Gap of an XYZ ferromagnet at its factorizing field on the Shastry–Sutherland lattice

Spins ½ sit on the Shastry–Sutherland lattice (each site has 4 axial bonds and 1 diagonal bond). H sums a term h over the bonds: P + 2Q, where P projects on 3|↑↑⟩ − 4|↓↓⟩ and Q on the singlet. Bound the least nonzero level Δ in the limit of large tori.

All bounds are rounded outwards (lower ones down, upper ones up). The percentage width comes from the printed bounds.

In Pauli matrices, h = 3/4 − (37/50)XX′ − (13/50)YY′ − (1/4)ZZ′ − (7/100)(Z + Z′). The two uniform products of |↑⟩ ± (√3/2)|↓⟩ have zero energy, and overlap by 1/7 per site.

Upper bounds. Call one ground state's spin 0 and the orthogonal spin 1. Then h gives 01 the energy 37/25 and 11 the energy 1/25, with amplitude −13/25 for 01 ↔ 10 and −2√3/25 for 01 ↔ 11. Waves of a few flips become orthogonal to both ground states on large tori. One flip spread evenly over all sites costs 5 × 24/25 = 24/5. The normalized uniform waves of one flip, two on axial bonds and two on diagonal bonds have the matrix [[24/5,−4√6/25,−2√6/25], [−4√6/25,284/25,−26/25], [−2√6/25,−26/25,297/25]], whose lowest level gives Δ ≤ 4.77. Bloch waves of all configurations within 1 move of one flip (14 per cell, 0.03 s) give 4.77, and 99.4% of the best one's weight is on single flips. Allowing up to 4 moves gains nothing in the first 3 digits.

Lower bounds come from H² ≥ γH. In H², products of disjoint bonds are ≥ 0, and adjacent ones obey {h,h′} ≥ −c(h + h′), with c set by the worse parity sector of three spins:
on ↓↑↑, ↑↓↑, ↑↑↓, ↓↓↓: h + h′ = [[34,−25,0,−12], [−25,50,−25,0], [0,−25,34,−12], [−12,0,−12,32]]/25, {h,h′} = [[450,−850,769,−492], [−850,1250,−850,600], [769,−850,450,−492], [−492,600,−492,512]]/625, c = 319/850
Also h ≤ h² ≤ 2h. So each bond is left with γ = 1 − 8 × 319/850 ≈ −2.0, which proves nothing.

Knabe's argument squares the star of bonds at each site, which counts each adjacent pair once and each h² twice. The star of 5 has gap ≥ 1.244. Then each bond is left with γ = 1.244 + 1.244 − 2, and Δ ≥ 0.488.
The triangles of bonds have gap 43/25. Square each instead, correct the count of h², and pay c for the adjacent pairs left over. Then the weakest bonds, the axial ones, are left with γ = 1 × 1.72 − 6 × 319/850 ≈ −0.53, which proves nothing.

A semidefinite program instead splits H² − γH, sharing out its nearby products and each P and Q among clusters so that every cluster's operator is ≥ 0:
clusters added | shapes so far | unknown weights | Δ ≥ | seconds
three connected sites | 4 | 12 | 1.07 | 0.04
a site with its neighbours and all their mutual bonds | 5 | 38 | 2.52 | 0.1
loops of 3 and 4 sites | 6 | 42 | 3.59 | 0.1
all connected sets of 4 | 20 | 171 | 3.59 | 0.3
all connected sets of 5 | 72 | 1005 | 4.65 | 3
Without the products of disjoint bonds, the last row would give 2.34.

So 4.65 ≤ Δ ≤ 4.77, a width of 2.5% of the upper bound.